Is there a bond in the 7gδ state of FH⁹⁺?

An electron in ℝ³ has H = −½Δ − 9/r_A − 1/r_B in atomic units, with A and B fixed R apart. In ξ = (r_A+r_B)/R and η = (r_B−r_A)/R, the level that becomes 7g in the united atom, 7gδ, has axial angular momentum m = 2, 2 nodes in ξ and 2 nodes in η. With its energy E(R), does W = E + 9/R have a well, or dip under its limit at infinite R?

Bounds are rounded outwards (lower ones down, upper ones up), with distances after "good to" rounded up. The percentage and the limit on t come from the printed numbers, and are rounded down.

5dδ, 6fδ and 7gδ never cross, so at large R they end at −81/50 (n = 5 on A), −9/8 (n = 6 on A) and −81/98 (n = 7 on A), 7gδ with parabolic numbers n₁ = 2, n₂ = 2. There W ≈ −81/98 + 8/R + 392/(27R³) (uncertified), which repels at long range through the charges 1 and 8 of the fragments.

With E = −2p²/R², 2r_Ar_B(H−E) is the sum of X = −∂(ξ²−1)∂ + 4/(ξ²−1) + p²(ξ²−1) − 10Rξ on ξ > 1 and Y = −∂(1−η²)∂ + 4/(1−η²) + p²(1−η²) − 8Rη on |η| < 1. X's third eigenvalue α and Y's third β grow with p and cancel at the level, so 7gδ lies above a trial energy exactly when α + β > 0 there. On Laguerre and Legendre series, X and Y are diagonal plus a sum of squares. Dropping the squares beyond a cut gives exact floors under α and β, and zeroing the coefficients beyond it gives ceilings. At R = 60, cuts at N Laguerre and L Legendre terms give:
N | L | W ≥ | W ≤ | above −81/98?
4 | 16 | −1.311 | −0.531 | undecided
4 | 18 | −1.162 | −0.591 | undecided
4 | 20 | −0.871 | −0.637 | undecided
4 | 23 | −0.761 | −0.677 | yes
4 | 26 | −0.704 | −0.690 | yes
4 | 29 | −0.694 | −0.692 | yes

By the virial theorem the product RE falls as R grows, with slope −⟨−½Δ⟩. So a floor under E at R keeps W ≥ −81/98 inwards as far as (RE + 9)/(−81/98). From R = 60:
E(60) ≥ −0.844, so RW ≥ 60×(−0.844) + 9 = −41.64, good to 50.4.
E(50.4) ≥ −0.847, so RW ≥ 50.4×(−0.847) + 9 = −33.6888, good to 40.8.
E(40.8) ≥ −0.851, so RW ≥ 40.8×(−0.851) + 9 = −25.7208, good to 31.2.
E(31.2) ≥ −0.859, so RW ≥ 31.2×(−0.859) + 9 = −17.8008, good to 21.6.
E(21.6) ≥ −0.872, so RW ≥ 21.6×(−0.872) + 9 = −9.8352, good to 11.9.
E(11.9) ≥ −0.904, so RW ≥ 11.9×(−0.904) + 9 = −1.7576, good to 2.2.
E(2.2) ≥ −1.02, so RW ≥ 2.2×(−1.02) + 9 = 6.756, which isn't negative.
These 7 steps (50 ms) prove W ≥ −81/98 for all R ≤ 60. They exclude neither a well above −81/98 nor one beyond 60. The 8/R alone would allow steps of 8/(81/98) ≈ 9.68; the first is 9.6, and the shortest but the last 9.6.

At R = 60, E ≤ −0.8431 lies at least 0.0165 under −81/98, which is at least 11% of the repulsion 9/60. Multiplying both charges by t and dividing R by t multiplies E by t² and the repulsion by t³, so 7gδ would dip under its limit for t < 0.11.